Which operators carry a lower bound: 4 electrons in 4 orbitals of borinic acid with its B–O–H5 angle at 160°

Borinic acid (BH₃O, SMILES BO), with its B–O–H5 angle set to 160°. It lies in the xy plane. Bond lengths in Å: O–H5 0.96. We keep 4 electrons in 4 atom-centred combinations of RHF/6-31G orbitals, and freeze the other 12. They are 1 = sp(O→H5), 2 = s(H5), 3 = p(O), 4 = pz(B).

Let a_p and b_p remove an up and a down electron from orbital p, and E_pq = a_p†a_q + b_p†b_q. Then H = Σ h_pq E_pq + ½ Σ (pq|rs) (E_pq E_rs − δ_qr E_ps) is defined by these rounded integrals, with h_pq = h_qp and (pq|rs) = (qp|rs) = (rs|pq). Any others are set to zero. That can drop small repulsion integrals, apart from their mean field, which we add to h. With that and the rounding, this H is only a model of the active space. Energies are in millihartree.
h11 = −3042, h22 = −1761, h33 = −2549, h44 = −1173, h12 = −437, h13 = 117, h23 = 46
(11|11) = 1074, (11|22) = 554, (11|33) = 765, (11|44) = 374, (22|22) = 790, (22|33) = 419, (22|44) = 240, (33|33) = 781, (33|44) = 368, (44|44) = 471
(12|12) = 18, (13|13) = 76, (14|14) = 18, (23|23) = 7, (34|34) = 7
(11|12) = −20, (11|13) = −17, (22|12) = 30, (22|13) = −10, (22|23) = 15, (33|12) = −22, (33|13) = −35, (33|23) = −11, (44|12) = −6, (44|13) = 6, (44|23) = −3
(12|23) = 2, (13|23) = 3, (14|34) = −4

E₀ is the lowest energy of this finite-basis H for 4 electrons with total spin 0. ⟨H⟩ is linear in the moments γ_pq = ⟨E_pq⟩ and Γ(pq|rs) = ⟨E_pq E_rs⟩ − δ_qr γ_ps, the spin-free one- and two-electron reduced density matrices (RDMs). As H is real, we can take the state to be real, with γ_pq = γ_qp and Γ(pq|rs) = Γ(rs|pq) = Γ(qp|sr). Minimizing ⟨H⟩ over all values of the moments that meet a chosen set of necessary conditions is a semidefinite program, and gives a lower bound (the variational 2-RDM method, or bootstrap).

Our operators are the excitations E_pq, the triplet excitations M_pq = √6 b_p†a_q, the singlet pairs S_pq = b_q a_p + b_p a_q, the triplet pairs T_pq = √6 a_q a_p, the hole pairs S† and T†, and c_p = √2 a_p and c†. The square roots only clear fractions. Averaging a state over all directions of its spin leaves γ and Γ unchanged, so we always do so, for trial states too. Then γ and Γ determine the averages of our operators' products. Normal ordering gives
⟨M_pq†M_rs⟩ = 3δ_pr γ_qs − Γ(qp|rs) − 2Γ(qs|rp)
⟨S_pq†S_rs⟩ = Γ(pr|qs) + Γ(ps|qr)
⟨T_pq†T_rs⟩ = Γ(pr|qs) − Γ(ps|qr)
For holes, add 2δ_pq w_rs + 2δ_rs w_pq − δ_ps w_rq − δ_rq w_ps to each Γ(pq|rs), where w = δ − γ.

The N-representability conditions that we impose are:
- Sum rules, two for the number of electrons and one for the total spin: R = Σ γ_pp − 4, R_pq = Σ_r Γ(pq|rr) − 3γ_pq and V_pq = Σ_r Γ(pr|rq) are zero.
- Box bounds: 0 ≤ γ_pp ≤ 2, 0 ≤ Γ(pp|qq) ≤ 4, and any other γ is within ±1 and Γ within ±2.
- ⟨A†A⟩ ≥ 0 for each single operator A above.
- The square O†O has ⟨O†O⟩ ≥ 0 for every real combination O of the operators in a chosen basis, so that their moment matrix ⟨A†B⟩ is positive semidefinite. It has a block for each type of operator, and the constant 1 counts as type E. Complete blocks give the P (S, T), Q (S†, T†) and G (E, M) conditions.

This H is small enough to diagonalize, so we do that first. To make a trial state, we take the main kets of the exact lowest state, and optimize and round their amplitudes. This trial state, which we don't normalize, gives an upper bound. In its kets, pq creates the singlet pair a_p†b_q† + a_q†b_p†, and pp creates a_p†b_p†.
ψ = 100|11 33⟩ + 75|12 33⟩ + 37|22 33⟩ − 2|11 22⟩ + |13 22⟩
Its energy is U ≈ −7164.770, and its correlation energy, counted from the determinant of its most occupied natural orbitals, is 15.4. The orbitals hold 1.38, 0.62, 2.00 and 0.00 electrons. By the gap we mean U minus the lower bound, and by a gain or loss a rise or fall of the lower bound. We also use E₀ to judge our progress and decide when to stop.

We start with all 73 operators in the basis. The bound is then −7164.912, and the gap is 0.142. Adding the T1 and T2 conditions as well, ⟨O†O + OO†⟩ ≥ 0 for every cubic O, would leave 0.121. The question is which of our operators the bound needs, if we let the gap grow to a limit of about 1.7. Choices are made before rounding, and ties or very near ties are broken arbitrarily. Gains, losses and computed bounds follow from the rounded gaps, so a very small gain or loss shows as zero. Moments, matrix entries, weights and other diagnostics are each rounded from unrounded values, so they can disagree in the last digits, or show as zero when small. Numbers are computed in floating point unless they are called proved. Proved bounds are rounded outwards, and the windows between them come from the printed numbers, as do percentages. By the minimizer we mean the optimal moments, taken near their analytic centre if they aren't unique.

Leaving aside the smallest blocks:
block | operators | gap without it | gap with no other block
E | 17 | 0.145 | 25.45
M | 16 | 0.185 | 6.53
S | 10 | 0.257 | 530
S† | 10 | 0.509 | 154.4
T | 6 | 0.142 | 879
T† | 6 | 0.142 | 879

The dual solution is a certificate: it writes ⟨H⟩ as the bound plus nonnegative terms, such as weighted squares. A term's slack is its value in ψ, so the slacks add up to the gap and show where the bound, or ψ, falls short. In a tight certificate, an operator's square can therefore have a large weight only if the operator nearly annihilates ψ. A certificate's split into squares isn't unique, so squares that we quote in different places can come from different splits.

These are some of the certificate's main squares:
weight | operator | slack
263 | S12† + 0.92 S11† + 0.41 S22† + 0.1 S33† + … | 0.057
100 | S12 − 0.87 S22 − 0.42 S11 − 0.03 S44 + … | 0.007
97 | S44 − 0.04 S22 + … | 0.030
96 | S33† − 0.91 S13† − 0.51 S23† + 0.04 S11† + … | 0.029
93 | M12 + 0.93 M21 + 0.71 M11 + 0.08 M13 + … | 0.002
86 | M32 + 0.34 M31 − 0.25 M33 + 0.13 M13 + … | 0.002
37 | M33 − 0.8 M11 − 0.58 M22 − 0.49 M31 + … | 0.002
The operator S12† + 0.7 S22† puts an electron into the bonding combination of sp(O→H5) and s(H5), φ1 + 0.7φ2 (where φ_p is orbital p), which already holds 1.98 electrons. So its square averages to only 0.004 in ψ, against 1.0 for S12† alone.
The operator S12 − 0.7 S11 takes an electron from the antibonding combination of s(H5) and sp(O→H5), φ2 − 0.7φ1, which holds only 0.016 electrons. So its square averages to only 0.005 in ψ, against 1.0 for S12 alone.
Since S44 takes an electron from the nearly empty pz(B), it nearly annihilates ψ, and its square averages to about 0 there.

We first remove the whole of blocks E, T, T†, c and c†, which leaves a gap of 0.145. We then try removing each operator in turn, and drop M24, M41, M42, M44, S14, S24, S34, S14†, S23†, S24† and S34†, which add little. That leaves a gap of 0.151. From here we remove one operator at a time. Removing an operator is like adding an infinite ε to its diagonal entry in the moment matrix. As ε grows, the bound falls at the rate Z, the operator's diagonal entry in the certificate's Gram matrix. But Z shrinks as other operators take over, at first over the range r = −Z/(dZ/dε). So Zr is a rough guide to the loss. It is usually too low, and far too low if the others can't take over fully. One extra solve gives Z and r for every operator, from the interior-point solver's Hessian on the central path at a barrier weight of gap/200. The first time, we try every removal by solving again. After that we try the four with the least Zr, five at random, and those that lost least when last tried. We take the one that loses least, and the tables show it with a random sample of the others that we tried.

Next we remove these, with the gap after each: M14 → 0.151; M34 → 0.151; M43 → 0.151; S23 → 0.151.

With 21 operators left, the gap is 0.151. We try 12 removals, and show 6.
operator | Z | r | Zr | loss
M11 | 137 | 0.00026 | 0.036 | 0.255
S13 | 0.062 | 1.1 | 0.068 | 0.107
S22 | 110 | 0.00052 | 0.057 | 0.065
S33 | 0.052 | 1.6 | 0.083 | 0.122
S22† | 42 | 0.00022 | 0.009 | 0.036
S33† | 25 | 0.00022 | 0.006 | 0.390
We remove S22†, which puts a singlet pair into s(H5). That makes M21 matter more: its loss rises from 0.205 to 10.83.
The new minimizer has Γ(23|23) = −0.0208 (−0.0177 in ψ; coefficient 7 in ⟨H⟩, counting every term with this moment). For A = S33†, B = S12† and C = S22†,
⟨A†A⟩ = 4 − 4γ33 + 2Γ(33|33) = 0.0010
⟨A†B⟩ = 2Γ(13|23) = 0.0282, ⟨B†B⟩ = 2 − γ11 − γ22 + Γ(11|22) + Γ(12|21) = 0.9889
⟨A†C⟩ = 2Γ(23|23) = −0.0416, ⟨B†C⟩ = −2γ12 + 2Γ(12|22) = −1.3254, ⟨C†C⟩ = 4 − 4γ22 + 2Γ(22|22) = 1.776
So O = A + 0.85B + 0.65C has ⟨O†O⟩ = −0.0049, against 0.00010 in ψ.

With 20 operators left, the gap is 0.187. We try 12 removals, and show 7.
operator | Z | r | Zr | loss
M11 | 143 | 0.00068 | 0.10 | 1.078
M13 | 0.34 | 0.032 | 0.011 | 0.235
M23 | 0.10 | 0.037 | 0.004 | 0.050
M33 | 37 | 0.00043 | 0.016 | 40.5
S13 | 0.073 | 1.2 | 0.088 | 0.127
S44 | 188 | 0.0024 | 0.45 | 8.90
S33† | 19 | 0.00051 | 0.010 | 0.408
We remove M23, which moves an electron from p(O) to s(H5) and flips its spin. That makes M11 matter more: its loss rises from 1.078 to 66.8.
The new minimizer has Γ(13|23) = 0.017 (0.013 in ψ; coefficient 6 in ⟨H⟩) and Γ(23|23) = −0.012 (−0.018 in ψ; coefficient 7 in ⟨H⟩). For A = M32, B = M13 and C = M23,
⟨A†A⟩ = 3γ22 − 2Γ(22|33) − Γ(23|32) = 0.002
⟨A†B⟩ = −3Γ(13|23) = −0.052, ⟨B†B⟩ = 3γ33 − 2Γ(11|33) − Γ(13|31) = 1.851
⟨A†C⟩ = −3Γ(23|23) = 0.037, ⟨B†C⟩ = −2Γ(12|33) − Γ(13|32) = −2.727, ⟨C†C⟩ = 3γ33 − 2Γ(22|33) − Γ(23|32) = 4.15
So O = A + 0.4B + 0.25C has ⟨O†O⟩ = −0.011, against 0.0068 in ψ.

With 19 operators left, the gap is 0.237. We try 14 removals, and show 8.
operator | Z | r | Zr | loss
M11 | 173 | 0.0017 | 0.29 | 66.8
M13 | 0.12 | 2.1 | 0.25 | 0.229
M31 | 11 | 0.0037 | 0.041 | 71.8
S11 | 23 | 0.0020 | 0.046 | 0.250
S12 | 125 | 0.0016 | 0.20 | 0.319
S12† | 63 | 0.010 | 0.63 | 13.71
S33† | 13 | 0.00031 | 0.004 | 3.61
S44† | 0.016 | 3.4 | 0.054 | 0.092
We remove S44†, which puts a singlet pair into pz(B).
The new minimizer has this moment matrix. For A = S11†, B = S12† and C = S44†,
⟨A†A⟩ = 4 − 4γ11 + 2Γ(11|11) = 0.24507
⟨A†B⟩ = −2γ12 + 2Γ(11|12) = −0.49225, ⟨B†B⟩ = 2 − γ11 − γ22 + Γ(11|22) + Γ(12|21) = 0.9888
⟨A†C⟩ = 2Γ(14|14) = −0.035, ⟨B†C⟩ = 2Γ(14|24) = −0.026, ⟨C†C⟩ = 4 − 4γ44 + 2Γ(44|44) = 4.00
So O = A + 0.5B + 0.01C has ⟨O†O⟩ = −0.00054, against 0.00044 in ψ.

With 18 operators left, the gap is 0.329. We try 14 removals, and show 7.
operator | Z | r | Zr | loss
M13 | 0.13 | 3.2 | 0.42 | 0.353
M22 | 56 | 0.0015 | 0.084 | 128.1
M33 | 21 | 0.00047 | 0.010 | 40.5
S12 | 132 | 0.0021 | 0.28 | 0.233
S13 | 0.091 | 2.4 | 0.22 | 16.19
S33 | 0.049 | 13 | 0.64 | 27.98
S33† | 6.3 | 0.0011 | 0.007 | 3.71
We remove S12, which takes a singlet pair from sp(O→H5) and s(H5). That makes M22 matter more: its loss rises from 128.1 to 271.8.
The new minimizer has Γ(14|14) = −0.020 (0.000 in ψ; coefficient 18 in ⟨H⟩), Γ(11|11) = 0.887, Γ(11|12) = 0.662, Γ(11|22) = 0.496, Γ(12|21) = 0.494, Γ(14|24) = 0 and Γ(44|44) = 0.001. For O = S44 − 0.8 S12 + 0.6 S11,
⟨O†O⟩ = 2Γ(44|44) + 0.64[Γ(11|22) + Γ(12|21)] + 0.72Γ(11|11) − 3.2Γ(14|24) + 2.4Γ(14|14) − 1.92Γ(11|12) = 0.002 + 0.634 + 0.639 + 0.000 − 0.048 − 1.271 = −0.044, against 0.0005 in ψ.

With 17 operators left, the gap is 0.562. We try 10 removals, and show 7.
operator | Z | r | Zr | loss
M11 | 146 | 0.0021 | 0.31 | 157.4
M13 | 0.23 | 4.1 | 0.94 | 0.824
M22 | 58 | 0.0025 | 0.15 | 271.8
M33 | 18 | 0.0013 | 0.023 | 40.4
S44 | 173 | 0.012 | 2.1 | 65.7
S13† | 15 | 0.0028 | 0.042 | 14.32
S33† | 8.6 | 0.00073 | 0.006 | 4.05
We remove M13, which moves an electron from p(O) to sp(O→H5) and flips its spin. That makes S12† matter more: its loss rises from 14.04 to 88.4.
The new minimizer has Γ(12|32) = −0.026 (−0.009 in ψ; coefficient 4 in ⟨H⟩) and Γ(12|23) = 0.06 (0.00 in ψ; coefficient 4 in ⟨H⟩). For A = M32, B = M22, C = M21 and D = M13,
⟨A†A⟩ = 3γ22 − 2Γ(22|33) − Γ(23|32) = 0.002
⟨A†B⟩ = −3Γ(22|23) = 0.060, ⟨B†B⟩ = 3γ22 − 3Γ(22|22) = 1.492
⟨A†C⟩ = −3Γ(12|32) = 0.079, ⟨B†C⟩ = 3γ12 − 3Γ(12|22) = 1.985, ⟨C†C⟩ = 3γ11 − 2Γ(11|22) − Γ(12|21) = 2.644
⟨A†D⟩ = −3Γ(13|23) = −0.123, ⟨B†D⟩ = −2Γ(12|23) − Γ(13|22) = −0.11, ⟨C†D⟩ = −3Γ(12|13) = 0.05, ⟨D†D⟩ = 3γ33 − 2Γ(11|33) − Γ(13|31) = 1.86
So O = A + 0.7B − 0.6C + 0.12D has ⟨O†O⟩ = −0.022, against 0.029 in ψ.

Every removal that we try now would take the gap past our limit, so we stop. A check of all the removals shows that the cheapest, of S13, would raise it to 17.41. We end with these 16 operators, for which the bound is −7166.156 and the gap is 1.386:
Block M: M11, M12, M21, M22, M31, M32, M33
Block S: S11, S13, S22, S33, S44
Block S†: S11†, S12†, S13†, S33†

Losses don't add. Two operators that can stand in for each other lose more together than the sum, and two that need each other lose less. We try a random 40 of the 83 pairs that share an orbital or a block. These are the three that lose most relative to the sum, the two that lose least, and three more at random:
A | B | without A | without B | without both
M12 | S11 | 98.4 | 41.0 | 169.3
M12 | S22 | 98.4 | 17.20 | 147.5
M22 | S22 | 271.6 | 17.20 | 286.6
M31 | S11† | 190.2 | 285.6 | 357
S22 | S33 | 17.20 | 27.73 | 31.1
S33 | S44 | 27.73 | 65.4 | 79.2
S33 | S33† | 27.73 | 117.5 | 190.8
S11† | S13† | 285.6 | 253.4 | 316

For comparison, a greedy search upwards from an empty basis picks these, with the gap after each: c1†, c2† and c3† → 890; M21 and M22 → 716; S11†, S13† and S33† → 467; M23 → 381; M12 → 301; S44† → 240.0; M31 → 194.3; M32 → 137.6; M44 → 63.7; M11 → 34.0; S22† → 9.84.

For a proof in whole numbers, we take the conditions that we chose, and leave out operators or split blocks wherever that loses little. We then search for whole numbers near their sum-of-squares certificate for 100⟨H⟩, by lattice reduction and simulated annealing, having found nothing good enough for 10⟨H⟩, 20⟨H⟩ or 40⟨H⟩. Each Gram matrix Z below is given by its lower triangle. It is positive semidefinite, since in Gaussian elimination every pivot is positive, and so Σ Z_AB ⟨A†B⟩ ≥ 0.

M11: 17782
M21: 13912 11369
M32: −866 90 8652
M33: 1008 1610 267 4649
M12: −4484 −3134 1267 −2343 4116
M31: −2698 −1166 1166 3256 0 3423
M22: −3160 −2887 −600 −2066 1687 −934 1473
Pivots: 17782, 485, 7395, 3069, 359, 99, 0.20

S22: 11326
S44: 0 10600
S11: −4251 450 1615
S13: 235 −200 −97 9
S33: 175 175 −58 0 6
Pivots: 11326, 10600, 0.36, 0.09, 0.09

S11†: 26973
S33†: 1958 9046
S13†: −4900 3034 7818
S12†: 13442 150 −2898 6779
Pivots: 26973, 8904, 5637, 0.03

Single squares, with |O|² = O†O: 4340|M14|² + 8662|T34|²
Sum rules: −135832 R + 47867 R11 − 1200 R12 + 1200 R13 + 25404 R22 − 600 R23 + 29668 R33 − 1787 R44 + 2003 V11 − 800 V13 − 4137 V22 + 5225 V33 + 4137 V44
Subtract the averages of all these from 100⟨H⟩. For example, these coefficients of 100⟨H⟩ split as follows:
γ12: −87400 = −37230 (M) − 53768 (S†) + 3600 (sum rules) − 2 (remainder)
γ13: 23400 = 19536 (M) + 7464 (S†) − 3600 (sum rules)
Γ(11|12): −4000 = −56568 (M) + 53768 (S†) − 1200 (sum rules)
Γ(12|12): 1800 = 18804 (M) − 17004 (S)
Γ(12|21): 1800 = −2845 (M) + 6779 (S†) − 2134 (sum rules)
Γ(12|22): 6000 = 7200 (M) − 1200 (sum rules)
Γ(12|33): −4400 = −3198 (M) − 1200 (sum rules) − 2 (remainder)
Γ(13|31): 7600 = −7455 (M) + 9 (S) + 7818 (S†) + 7228 (sum rules)
Γ(13|32): 600 = 600 (M)
Γ(23|32): 700 = −388 (M) + 1088 (sum rules)
The remainder is −716598 − 2γ12 + 2γ23 − 9γ33 + 151γ44 − 2Γ(12|23) − 2Γ(12|33) + 383Γ(22|44) + 2Γ(23|33) + 257Γ(33|44), which by the box bounds is at least −716632.
So E₀ ≥ −716632/100. The computed bound was −7166.156, so this shorter proof gives up 0.164.

With the trial state, we have proved −7166.320 ≤ E₀ ≤ −7164.769, a window of 1.551, or 10% of ψ's correlation energy. Our earlier diagonalization gave E₀ ≈ −7164.890, so the lower bound is off by 1.430 and the upper by 0.121.